Consistent marginals for a spin-½ chain with XYY, YYX, X and Z terms

Each site n ∈ ℤ has a spin ½, with Pauli matrices Xₙ, Yₙ, Zₙ, and

H = Σₙ [XₙYₙ₊₁Yₙ₊₂ + YₙYₙ₊₁Xₙ₊₂ − Xₙ + 0.5 Zₙ].

Bound the ground-state energy per site, e, by requiring a cluster's density matrix to look translation invariant.

Gaps and percentages come from the printed, rounded numbers, unless stated otherwise.

On sites 1…4, sharing each term equally among its copies gives

K = (1/2) (X₁Y₂Y₃ + X₂Y₃Y₄ + Y₁Y₂X₃ + Y₂Y₃X₄) − (1/4) (X₁ + X₂ + X₃ + X₄) + (1/8) (Z₁ + Z₂ + Z₃ + Z₄),

whose translates add up to H. The lowest of the 16 levels of K is −1.9668. So e ≥ −1.967 (bounds are verified and rounded outwards). Averaged over translations, the true state has the same reduced density matrix (marginal) on sites 1, 2, 3 and on 2, 3, 4, and minimizing ⟨K⟩ under that condition raises the bound to −1.791. To see what matters, each row below requires one more operator to have the same mean on all its copies in the cluster. Each was picked for its gain and simplicity, from up to 13 tried at that step.

operator | copies' means in the previous optimal density matrix | e ≥ | part of the full gain so far | lost if only this row is dropped (from unrounded values)
Xₙ | 0.80, 0.38, 0.38, 0.80 | −1.874 | 53% | 42%
Zₙ | −0.56, −0.23, −0.23, −0.56 | −1.803 | 93% | 32%
ZₙZₙ₊₁ | 0.41, 0.59, 0.41 | −1.797 | 97% | 6%
YₙYₙ₊₁ | −0.325, −0.300, −0.325 | −1.793 | 99% | 2%

The multipliers of these conditions add terms that cancel between translates. Rounded, they give the certificate

K′ = 0.5 X₁Y₂Y₃ + 0.5 X₂Y₃Y₄ + 0.5 Y₁Y₂X₃ + 0.5 Y₂Y₃X₄ − 0.5 X₂ − 0.5 X₃ − 0.05 Z₁ + 0.3 Z₂ + 0.3 Z₃ − 0.05 Z₄ − 0.15 Z₁Z₂ + 0.3 Z₂Z₃ − 0.15 Z₃Z₄ − 0.15 Y₁Y₂ + 0.3 Y₂Y₃ − 0.15 Y₃Y₄.

The lowest of the 16 levels of K′ is −1.7974. So e ≥ −1.798. The last row's −1.793 uses the multipliers before rounding, and the full −1.791 uses all the conditions, in separate certificates.

Matrix-product states of bond dimension χ give e ≤ −1.609 (χ = 2), −1.6613 (χ = 4), −1.6622 (χ = 8) and −1.6623 (χ = 16 to 32). The best product state found has −1.4586, so the correlation energy is about 0.2037. The table's three lower bounds impose no condition, equal means for the terms of H, and equal marginals. The gap from the third to −1.6623 is given relative to the correlation energy.

cluster | states | no condition | terms of H | marginals | gap | time
1, 2, 3 | 8 | −2.241 | −2.216 | −2.216 | 272% | 0.02 s
1…4 | 16 | −1.967 | −1.803 | −1.791 | 63% | 0.02 s
1…5 | 32 | −1.840 | −1.702 | −1.6705 | 4.0% | 0.04 s
1…6 | 64 | −1.785 | −1.681 | −1.6697 | 3.6% | 0.2 s
1…7 | 128 | −1.766 | −1.6715 | −1.6653 | 1.5% | 3 s

Hence −1.6653 ≤ e ≤ −1.6623. The lower bound comes from the marginals on sites 1…7, by a separate certificate that is not printed. On sites 1…7, operators outside H close 67% of the gap left at −1.6715.

uncertified mean | optimum on 4 spins | on 7 | trial state
XₙYₙ₊₁Yₙ₊₂ | −0.553 | −0.414 | −0.408
YₙYₙ₊₁Xₙ₊₂ | −0.553 | −0.414 | −0.408
Xₙ | 0.569 | 0.700 | 0.707
Zₙ | −0.233 | −0.276 | −0.278
ZₙZₙ₊₁ | 0.375 | 0.468 | 0.469
YₙYₙ₊₁ | −0.310 | −0.381 | −0.383

The optimum has entropy under 0.01 bits on sites 1…4 but 0.71 on 1, 2, 3, a drop that no translation-invariant state can have. On 1…7 the drop is 0.54 bits.

With coefficient g on O = Zₙ, equal marginals within sites 1…6 and freshly optimized trial states with χ ≤ 16 give:

g | e ≥ | e ≤ | product state | gap | ⟨O⟩ at the optimum | in the trial state
0.25 | −1.6165 | −1.6097 | −1.4253 | 3.7% | −0.144 | −0.141
0.5 | −1.6697 | −1.6623 | −1.4586 | 3.6% | −0.281 | −0.278
0.75 | −1.7558 | −1.7476 | −1.5149 | 3.5% | −0.405 | −0.403
1 | −1.8710 | −1.8624 | −1.5951 | 3.2% | −0.513 | −0.512
1.5 | −2.1706 | −2.1628 | −1.8371 | 2.4% | −0.674 | −0.677